Extended Bose–Hubbard model on the fluorite lattice at filling 1/2

Each site of the infinite fluorite lattice (fcc A sites, bonded to B sites in all the tetrahedral holes) holds any number of bosons, n = b†b. An A site (1/3 of all) has 8 neighbours, and a B site has 4 neighbours.
H = −Σ_⟨ij⟩ K_ij + ½ Σ_⟨ij⟩ n_i n_j + Σ u_i, with K_ij = b_i†b_j + h.c. and u = (5/2)n(n − 1).
Bound e, the lowest energy per site at mean density ⟨n⟩ = 1/2.

Bounds and percentage ranges are rounded outwards (lower ends down, upper ends up). Gaps and other percentages come from the printed numbers.

Anderson's bound writes H as a sum of overlapping cluster Hamiltonians h, each at least its lowest level. A chemical potential handles the density: replacing u by v = u + 1.9n shifts e by 0.95. Each h conserves N = Σ n, so small N can be diagonalized (levels at or near the minimum are rounded down, to certified floors). For the tail of large N, h is bounded by a sum of one-site floors, since ±K_ij ≤ n_i + n_j, and n_i n_j ≥ 0.
A bond, from A to B, has h = −K₁₂ + ½n₁n₂ + (1/8)v₁ + ¼v₂. On |0, 2⟩, |1, 1⟩, |2, 0⟩ it is [2.2, −√2, 0; −√2, 1.2125, −√2; 0, −√2, 1.1]. For N = 0…4 the lowest levels are 0, −0.6508, −0.641, 0.008, 1.284. For whole n the floor is 0.3125n² − 1.075n ≥ n − 3.4125 on A and 0.625n² − 1.15n ≥ n − 1.8 on B, so h ≥ N − 5.2125, which is at least −0.2125 from N = 5 on. So e ≥ −0.95 + 8/3 × (−0.6508) ≥ −2.686.

For the star of bonds around an A site, let h be u + 2.7n at the centre, plus the mean of 2u + 5.4n − 8K + 4n n_centre over its 8 neighbours. For N = 0…7 the lowest levels are 0, −1.317, −2.012, −2.327, −2.3559, −2.146, −1.726, −1.109, and none is below −0.305 from there to N = 16. For whole n the floor is 2.5n² − 7.8n ≥ 0.9n − 7.4 on the centre and 0.625n² − 0.95n ≥ 0.9n − 1.225 on each of 8 tips, so h ≥ 0.9N − 17.2, which is at least −1.9 from N = 17 on. The stars add up to H with u replaced by u + 2.7n, so e ≥ −1.35 + 1/3 × (−2.3559) ≥ −2.136.

Trial states bound e from above. The best Gutzwiller product of one-site states that was found has probabilities P(0), P(1), … ≈ 0.463, 0.429, 0.099, 0.009, <0.001, … with |⟨b⟩| = 0.79 on A, and 0.620, 0.339, 0.039, 0.002, <0.001, … with |⟨b⟩| = 0.64 on B. From its unrounded amplitudes, on-site energy 0.362, neighbours' interaction 0.369 and hopping −2.687 give e ≤ −1.956. Products of clusters of 2 and 1 sites, holding 1/8 of the bonds, give −1.961. Those of 4 sites, holding 5/16 of the bonds, give −1.971.

In the table, a cluster's bonds first have equal weights within a class, each with its share of its ends. Then each u, n, K_ij and n_i n_j gets its own weight. The chemical potential is optimized for every entry. Sectors up to the listed N (lower for a row's smaller clusters) are certified one by one, on symmetric states, which hold the lowest level by Perron–Frobenius. Gaps from the reweighted bounds to −1.971 are relative to T = 2.68, the size of the hopping energy in the cluster product.
clusters | sites | N ≤ | states in the largest sector | e ≥ (equal) | e ≥ (reweighted) | gap | seconds
bonds | 2 | 24 | 25 | −2.685 | −2.685 | 27% | 0.07
4-rings | 4 | 10 | 91 | −2.303 | −2.303 | 12% | 0.07
two 4-rings on one bond | 6 | 18 | 17017 | −2.210 | −2.194 | 8.3% | 5
stars | 9, 5 | 22 | 3262 | −2.159 | −2.136 | 6.2% | 1

Once averaged over the lattice's symmetries, a state has the same ⟨n⟩, ⟨u⟩ and ⟨K⟩ throughout each class, and reweighting exploits that. The optimum of the equally weighted stars has these uncertified averages:
part | averages | its best share of the class's u or K
α: 1 A site of degree 8 | ⟨n⟩ = 0.67, ⟨u⟩ = 0.61 | 0.99
β: 8 B sites of degree 1 | ⟨n⟩ = 0.42, ⟨u⟩ = 0.16 | 0.99
8 bonds α–β | ⟨K⟩ = 1.03 | 0.99
γ: 1 B site of degree 4 | ⟨n⟩ = 0.43, ⟨u⟩ = 0.19 | 0.01
δ: 4 A sites of degree 1 | ⟨n⟩ = 0.64, ⟨u⟩ = 0.42 | 0.01
4 bonds γ–δ | ⟨K⟩ = 1.02 | 0.01
After reweighting, and leaving out any cluster whose bonds get almost no weight, ⟨u⟩ = 0.60 on A sites, ⟨u⟩ = 0.16 on B sites and ⟨K⟩ = 1.03 on bonds. Leaving the weights of n, of u or of the bonds unoptimized gives −2.141, −2.148 or −2.157. With all weights free, also making equivalent sites agree on every P(n) up to n = 4 adds nothing visible. Thus −2.136 ≤ e ≤ −1.971, and the Gutzwiller bound is too high by 0.55% to 6.8% of T.

With the hopping scaled by s, using reweighted stars:
s | e ≥ | Gutzwiller e ≤ | its largest |⟨b⟩|
1/4 | −0.205 | −0.127 | 0.59
1/2 | −0.792 | −0.659 | 0.71
3/4 | −1.456 | −1.292 | 0.77
5/4 | −2.824 | −2.633 | 0.81
3/2 | −3.518 | −3.319 | 0.82
2 | −4.914 | −4.703 | 0.83
As e is concave in s, the true hopping energy at s = 1 is at least (−4.914 + 1.971)/1 = −2.943 and at most (−1.971 + 0.792)/0.5 = −2.358.